Exactly solvable pieces for the SU(3) Heisenberg model on the triangle-decorated lonsdaleite lattice, J = (3/4, 1/2, 1, 3/4)

SU(3) spins, each with three colours, sit on the infinite lonsdaleite lattice with an extra site joined to both ends of every bond. Its 3D cell has twelve sites (A1 to A4, B1 to B6, C1, C2), and A4(−1,0,0) is A4 shifted by (−1,0,0) cells. Each cell's 24 bonds form four symmetry classes:
class 1, J₁ = 3/4: A1–A4, A1–A4(−1,0,0), A1–A4(0,1,0), A2–A3, A2–A3(−1,0,0), A2–A3(0,1,0) (original bonds, making sheets)
class 2, J₂ = 1/2: A1–B1, A1–B2, A1–B5, A2–B3, A2–B4, A2–B6, A3–B3, A3–B4(0,−1,0), A3–B6(1,0,0), A4–B1(0,−1,0), A4–B2, A4–B5(1,0,0) (making sheets)
class 3, J₃ = 1: A1–A2, A3–A4(0,0,1) (original bonds, making dimers)
class 4, J₄ = 3/4: A1–C1, A2–C1, A3–C2, A4–C2(0,0,−1) (making three-site paths)
H = Σ J Pᵢⱼ counts each bond once, and Pᵢⱼ swaps two sites' colours. Bound the ground-state energy per site, e.

Decimal bounds are rounded outwards (lower ones down, upper ones up). Gaps and percentages come from the printed numbers.

Let pₖ be the mean of ⟨P⟩ over class k. The classes have 1/2, 1, 1/6 and 1/3 bonds per site, so e = (3/8)p₁ + (1/2)p₂ + (1/6)p₃ + (1/4)p₄. An operator inequality on a small piece, averaged over its symmetry copies, constrains p₁, p₂, p₃ and p₄ in any state. Minimizing e under such constraints gives a lower bound. A piece's sites are numbered as listed. The sum C of all swaps within a set equals Σ (column − row) over the boxes of its Young diagram, which has at most three rows, and subsets' diagrams combine by the Littlewood–Richardson rule. Diagrams are given by row lengths, in the order of the C terms.

Single bonds allow −1 ≤ p₁, p₂, p₃, p₄ ≤ 1, so e ≥ −31/24, with the optimum p = (−1, −1, −1, −1).

Stars.
(a) On the five-arm star {A1, A2, B1, B2, B5, C1}, P₁₂+P₁₃+P₁₄+P₁₅+P₁₆ = C(1…6) − C(2…6) has minimum −2, at [3,2,1] [3,2] (C = 0, 2) and [4,1,1] [4,1] (C = 3, 5), and next −1, for example at [2³] [2,2,1] (C = −3, −2). Its bonds 1–3, 1–4, 1–5 (class 2), 1–2 (class 3) and 1–6 (class 4) give 3p₂ + p₃ + p₄ ≥ −2, which the last optimum's −5 violates.
(b) On the eight-arm star {A1, A2, A4, B1, B2, B5, C1, A4(−1,0,0), A4(0,1,0)}, P₁₂+P₁₃+P₁₄+P₁₅+P₁₆+P₁₇+P₁₈+P₁₉ = C(1…9) − C(2…9) has minimum −2, at [4,4,1] [4,4] (C = 6, 8), [5,3,1] [5,3] (C = 8, 10), [6,2,1] [6,2] (C = 12, 14) and others, and next −1. Its bonds 1–3, 1–8, 1–9 (class 1), 1–4, 1–5, 1–6 (class 2), 1–2 (class 3) and 1–7 (class 4) give 3p₁ + 3p₂ + p₃ + p₄ ≥ −2, which the last optimum's −8 violates.
By p₄ ≥ −1, (a) and (b), e = (1/12)p₄ + (1/24)(3p₂ + p₃ + p₄) + (1/8)(3p₁ + 3p₂ + p₃ + p₄) ≥ −1/12 − 1/12 − 1/4 = −5/12, now at p = (0, −1/3, 0, −1).

Simplices gain nothing, as p = (0, −1/3, 0, −1) still satisfies both inequalities kept for these pieces: p₁ + 2p₂ ≥ −3, from equal weights on the triangle {A1, A4, B2}; and p₃ + 2p₄ ≥ −3, from equal weights on the triangle {A1, A2, C1}.

Pieces with weighted inner bonds gain nothing, as p = (0, 0, −1, −1) has the same energy and satisfies the earlier ones and all 33 inequalities kept for these pieces, which aren't listed here.

Trial states give upper bounds.
A group of n sites, antisymmetrized in n colours, has P = −1 inside. Between groups of n and m sites with s colours in common, ⟨P⟩ = s/(nm).
Colour {A1, A2, C1} with 1,2,3, {A3, C2, A4(0,0,1)} with 1,2,3, {B1} with 1, {B2} with 1, {B3} with 1, {B4} with 1, {B5} with 1 and {B6} with 1, and repeat in every cell. Then p₁ = 1/3, p₂ = 1/3, p₃ = −1 and p₄ = −1, so e ≤ −1/8 = −0.125.
Random colours have e = 31/72, and the trial state gains 5/9 on that.

Each row keeps the pieces above it, except in the last column. Gaps run from the exact fractions above to the −1/8 of the trial state, relative to that gain.
pieces added | inequalities kept for these pieces (the strongest for each left side) | e ≥ | gap | e ≥ from these and single bonds
single bonds | 8 | −1.2917 | 210% | −1.2917
stars | 37 | −0.4167 | 53% | −0.4167
simplices | 2 | −0.4167 | 53% | −1.2917
pieces with weighted inner bonds | 33 | −0.4167 | 53% | −1.2917
Of the inequalities kept in all rows together, 68 aren't printed above, as no bound in the table needs them.

So −0.4167 ≤ e ≤ −0.1250. The trial state leaves slack 0 in p₄ ≥ −1, 1 in (a) and 2 in (b). Multiplied by 1/12, 1/24 and 1/8, that is 0%, 14% and 86% of the gap of 7/24. With e ≤ −1/8, single bonds and the lettered inequalities force p₁ ≤ 0.778.

Varying J₄ alone also uses:
  3p₂ + p₃ ≥ −2, from equal weights on the four-arm star {A1, A2, B1, B2, B5}
  3p₁ + 3p₂ + p₃ ≥ −2, from equal weights on the seven-arm star {A1, A2, A4, B1, B2, B5, A4(−1,0,0), A4(0,1,0)}
The bound is then a broken line:
J₄ | optimal p | e ≥
0 to 1/2 | (0, −2/3, 0, 0) | −1/3
1/2 to 2 | (0, 0, −1, −1) | −1/6 − (1/3)J₄